Contact forces on a line: energy bounds for ABCD with masses 6 : 2 : 2 : 1

Particles on a continuous line, at zero total momentum, have H = Σpᵢ²/2mᵢ − Σgᵢⱼ δ(xᵢ − xⱼ), with ħ = 1, masses m_A = 6, m_B = 2, m_C = 2 and m_D = 1, and couplings g_AB = 1, g_AC = 2, g_AD = 2, g_BC = 1, g_BD = 4 and g_CD = 2. Bound the bottom E of the spectrum of ABCD, and test its stability.

Bounds given as decimals are rounded outwards (lower ones down, upper ones up), and decimal values of ε down. Percentages come from the printed numbers.

Pairs. If the kinetic energy is shared out as Σaᵢⱼpᵢⱼ², with pᵢⱼ conjugate to xᵢ − xⱼ, each attractive pair contributes at least −g²/4a. With μ the reduced mass, the naive a = 1/(6μ) drops the pairs' overall motion, and Hall and Post's a = (mᵢ + mⱼ)/(2μΣm) does not. Their optimized version also mixes spectators' momenta into each pᵢⱼ (particles are numbered alphabetically). Percentages are gaps to the best upper bound, relative to its size.
The attractive pairs AB, AC, AD, BC, BD and CD get a = (1/9, 1/9, 7/36, 1/6, 1/4, 1/4) and E ≥ −9/4 − 9 − 36/7 − 3/2 − 16 − 4 = −1061/28 (94%), or a = (8/33, 8/33, 49/132, 2/11, 9/44, 9/44) and E ≥ −33/32 − 33/8 − 132/49 − 11/8 − 176/9 − 44/9 ≥ −33.67 (72%). With p₁₂ = (p₁ − p₂)/2 + (19/90)p₃ + (1/30)p₄, p₁₃ = (p₁ − p₃)/2 + (7/40)p₂ + (13/80)p₄, p₁₄ = (p₁ − p₄)/2 + (5/52)p₂ + (25/104)p₃, p₂₃ = (p₂ − p₃)/2 − (5/118)p₁ + (5/59)p₄, p₂₄ = (p₂ − p₄)/2 + (7/110)p₁ + (3/55)p₃ and p₃₄ = (p₃ − p₄)/2 + (6/65)p₁ − (2/65)p₂, the shares can be a = (0.1192, 0.2277, 0.2561, 0.1418, 0.5361, 0.2924), rounded down, and E ≥ −23.04 (18%).

Orderings. Cut space into the orderings of the particles, and split each contact's g into shares y and y′ for the two orderings that meet there. In one ordering, give the particles numbers u that step up by y from left to right. Completing the squares |∂ᵢΨ + 2mᵢuᵢΨ|², with Σmu shifted to 0, absorbs those shares and leaves the energy ε = −2[Σmu² − (Σmu)²/Σm], so E ≥ min ε. One choice is y = g/2. Another is Barta's, 2mᵢuᵢ = −∂ᵢ ln ψ for ψ = exp(−Σκᵢⱼ|xᵢ − xⱼ|) with κ = μg, and then ε is ψ's local energy. Mirror images are counted together.
Here κ = 3/2 (AB), 3 (AC), 12/7 (AD), 1 (BC), 8/3 (BD) and 4/3 (CD).
ordering | ε for y = g/2 | 2mu from ψ | its ε
ABCD | −93/11 | −87/14, −13/6, 8/3, 40/7 | −22.50
ABDC | −467/11 | −87/14, −13/6, 64/21, 16/3 | −16.15
ACBD | −268/11 | −87/14, 2/3, −1/6, 40/7 | −19.67
ACDB | −548/11 | −87/14, 2/3, 8/21, 31/6 | −10.08
ADBC | −565/11 | −87/14, −16/7, 19/6, 16/3 | −15.45
ADCB | −273/11 | −87/14, −16/7, 10/3, 31/6 | −15.29
BACD | −125/11 | −31/6, −45/14, 8/3, 40/7 | −923/36
BADC | −177/11 | −31/6, −45/14, 64/21, 16/3 | −19.29
BCAD | −133/11 | −31/6, −10/3, 39/14, 40/7 | −26.43
BDAC | −412/11 | −31/6, −8/21, 3/14, 16/3 | −499/36
CABD | −188/11 | −16/3, −3/14, −1/6, 40/7 | −23.45
CBAD | −69/11 | −16/3, −19/6, 39/14, 40/7 | −26.60
Halving is limited by ADBC, where u = (0, 1, 3, 7/2) and E ≥ −2[87/2 − 14²/11] = −565/11 (162%). Barta's choice is limited by CBAD, and gives E ≥ −26.60 (36%).

Best shares. Maximizing min ε, with y + y′ ≥ g at each contact, is a convex problem, whose solution is rounded here. The last column compares its multipliers with the orderings' probabilities in the best one-term trial state, each rounded so that they add up to 1.
ordering | y | ε | probability
ABCD | 0.17, 1.02, 2.01 | −19.89 | 0.070 / 0.069
ABDC | 0.04, 2.11, −0.01 | −19.87 | 0.060 / 0.066
ACBD | 0.83, −0.02, 2.54 | −19.84 | 0.087 / 0.094
ACDB | 0.76, 0.32, 1.46 | −19.73 | 0.065 / 0.086
ADBC | −0.18, 1.89, 0.43 | −19.80 | 0.056 / 0.063
ADCB | −0.03, 1.68, 0.57 | −19.80 | 0.054 / 0.061
BACD | 0.83, 0.94, 1.81 | −19.82 | 0.102 / 0.085
BADC | 0.96, 1.6, 0.19 | −19.70 | 0.084 / 0.080
BCAD | 0.42, 1.06, 2.03 | −19.81 | 0.098 / 0.082
BDAC | 1.46, 0.4, 1.24 | −19.82 | 0.099 / 0.109
CABD | 1.17, 0.14, 2.54 | −19.85 | 0.129 / 0.120
CBAD | 0.58, 0.86, 2.18 | −19.70 | 0.096 / 0.085
So E ≥ −19.89, and with six decimals in y, E ≥ −19.80 (1.2%, 0.09 s).

Upper bounds. The state exp(−Σ c × gap between neighbours) is continuous if each rate c depends only on the two groups that the gap separates, and an ordering then has weight Π1/c, as does its mirror image.
Barta's ψ has c = 87/14 (A|BCD), 31/6 (B|ACD), 16/3 (C|ABD), 40/7 (D|ABC), 176/21 (AB|CD), 233/42 (AC|BD) and 17/2 (AD|BC), and the weighted mean of its unrounded ε gives E ≤ −19.15. Rates (7, 5.7, 5.5, 5.2, 8.4, 6.2, 8.7) give −19.43, and a sum of six such terms gives −19.57 (6.1 s).

Result. The same method bounds the fragments, whose energies are the break-up thresholds. For the whole cluster, −19.80 ≤ E ≤ −19.57. The thresholds obey E(ABD) ≥ −10.17, E(BCD) ≥ −8.83, E(BD) + E(AC) ≥ −8.34 and E(ACD) ≥ −8.00, and the rest are no lower than the last, so ABCD is stable by at least 9.4.